The equation of state of the Hubbard model on a two-dimensional net with four-rings, hexagons and five sites per cell

Spin-½ electrons move on an infinite two-dimensional lattice with sites A, B, C, D and E in each cell. Each cell's bonds, with the far end's cell offset in brackets, are of four types:
  α: A–D, A–D(1,0)
  β: B–C, C–E
  γ: B–D, D–E
  δ: A–E(0,1), A–B(1,1)
Coordination numbers are 4 for A and D, 3 for B and E, and 2 for C.

  H = −Σ_bonds t T_ij + Σ_sites U d_i,

with T_ij = Σ_σ (c†_iσ c_jσ + h.c.), n_i = n_i↑ + n_i↓ and d_i = n_i↑ n_i↓. Here t = 1 and U = 16. Let e(n) be the ground-state energy per site at n electrons per site. What do bounds on it prove about the chemical potential, the charge gap at n = 4/5 and phase separation?

Bounds are rounded outwards (lower ones down, upper ones up), and the lines' intercepts down. Percentages come from the printed numbers.

Lower bounds come from Anderson's argument. In a symmetry-averaged state equivalent terms have equal means, so one cell of H − μ Σ n_i has the same mean as any cluster operator h with the same total coefficient for each type of term. That mean is at least the lowest level of h over all particle numbers, or the sum of these if several clusters share h. The equivalent sites are B ~ E. The coefficients are optimized on the sites A00 C01 D01 E01 (I) and A00 B00 D00 E00 (II), and then on A00 A01 A10 A11 B11 C11 D11 E11, there with T_ij and S_i·S_j allowed on further pairs (S_i the spin at i), in 6 s a point. Sites are named by position, so B10 is site B of cell (1,0). Upper bounds are from mean-field states or strips in matrix-product states of bond dimension up to 64. The gap between the two is given relative to the energy that the upper bound gains over uncorrelated sites, filled at random so as to minimize just the on-site terms.

At n = 4/5, with sites numbered from 1 as listed, the coefficients on four sites, at μ = 2.04, round to
  h on I = −2 T_24 − 0.88 T_34 − 2 T_14 + 7.42 d_1 + 28.55 d_4 + 16 d_2 + 1.55 d_3 − 1.13 n_1 − 3.21 n_4 − 2.04 n_2 − 0.37 n_3.
  h on II = −2 T_13 − 1.12(T_23 + T_34)/2 + 8.58 d_1 + 3.45(d_2 + d_4)/2 + 14.45 d_3 − 0.91 n_1 − 0.87(n_2 + n_4)/2 − 1.67 n_3.
With 0, 1, 2, … electrons the lowest levels are about 0.00, −5.46, −7.86, −8.328, −8.328, −7.00, −0.29, 14.11, 40.02 on I; 0.00, −3.45, −4.56, −4.917, −4.915, −3.64, −2.22, 6.06, 19.58 on II. The proved minima give e ≥ [−8.3284 − 4.9173 + 2.04 × 4]/5 ≥ −1.018.

The table's other lower bounds, including all those on 8 sites, come from separate certificates that are not shown. Unless stated otherwise, what follows uses the better lower bound in each row. Each certificate holds at every density, as a line of slope μ below e(n).
n | lower bound, 4 sites | lower bound, 8 sites | upper bound | uncorrelated sites | gap | the better bound's line
1/5 | −0.683 | −0.629 | −0.504 | 0 | 25% | −0.071 − 2.794n
2/5 | −1.124 | −0.944 | −0.786 | 0 | 20% | −0.655 − 0.724n
3/5 | −1.249 | −0.998 | −0.817 | 0 | 22% | −1.225 + 0.378n
4/5 | −1.018 | −0.801 | −0.599 | 0 | 34% | −2.013 + 1.514n
1 | −0.482 | −0.344 | −0.218 | 0 | 58% | −8.343 + 7.999n
6/5 | 2.182 | 2.399 | 2.600 | 3.200 | 34% | −14.985 + 14.486n
Exactly, e(0) = 0 and e(2) = 16.

Since e is convex, its slopes on either side of n lie between those of any chords to a lower and a higher density. The best chords give:
  n = 1/5: μ ≥ (−0.629 − 0)/0.2 ≥ −3.15 and μ ≤ (−0.786 + 0.629)/0.2 ≤ −0.78
  n = 2/5: μ ≥ (−0.944 + 0.504)/0.2 ≥ −2.20 and μ ≤ (−0.817 + 0.944)/0.2 ≤ 0.64
  n = 3/5: μ ≥ (−0.998 + 0.786)/0.2 ≥ −1.06 and μ ≤ (−0.218 + 0.998)/0.4 ≤ 1.95
  n = 4/5: μ ≥ (−0.801 + 0.817)/0.2 ≥ 0.08 and μ ≤ (−0.218 + 0.801)/0.2 ≤ 2.92
  n = 1: μ ≥ (−0.344 + 0.599)/0.2 ≥ 1.27 and μ ≤ (2.600 + 0.344)/0.2 ≤ 14.72
  n = 6/5: μ ≥ (2.399 + 0.218)/0.2 ≥ 13.08 and μ ≤ (16 − 2.399)/0.8 ≤ 17.01
The charge gap at n = 4/5, the jump of the slope, is at most 2.92 − 0.08 = 2.84. Chords cannot show that it is positive.

If two densities coexist, e is linear between them. That rules out these pairs, and any that enclose them:
  0 and 2/5: mixed with weights 1/2 and 1/2, they have energy at least −0.472, but e(1/5) ≤ −0.504;
  1/5 and 4/5: mixed with weights 2/3 and 1/3, they have energy at least −0.687, but e(2/5) ≤ −0.786;
  2/5 and 1: mixed with weights 2/3 and 1/3, they have energy at least −0.744, but e(3/5) ≤ −0.817;
  4/5 and 6/5: mixed with weights 1/2 and 1/2, they have energy at least 0.799, but e(1) ≤ −0.218;
  1 and 2: mixed with weights 4/5 and 1/5, they have energy at least 2.924, but e(6/5) ≤ 2.600.

At a given μ the density minimizes e − μn. A line a + sn and a trial value Φ of e − μn then require a + (s − μ)n ≤ Φ.
  At μ = 0.5 the state with n = 3/5 reaches −1.117, so n ≥ (−1.117 + 0.655)/(−0.724 − 0.5) ≥ 0.37 and n ≤ (−1.117 + 2.013)/(1.514 − 0.5) ≤ 0.89.
  At μ = 4 the state with n = 1 reaches −4.218, so n ≥ (−4.218 + 2.013)/(1.514 − 4) ≥ 0.88 and n ≤ (−4.218 + 14.985)/(14.486 − 4) ≤ 1.03.
  At μ = 7.5 the state with n = 1 reaches −7.718, so n ≥ (−7.718 + 2.013)/(1.514 − 7.5) ≥ 0.95 and n ≤ (−7.718 + 14.985)/(14.486 − 7.5) ≤ 1.05.
  At μ = 11 the state with n = 1 reaches −11.218, so n ≥ (−11.218 + 2.013)/(1.514 − 11) ≥ 0.97 and n ≤ (−11.218 + 14.985)/(14.486 − 11) ≤ 1.09.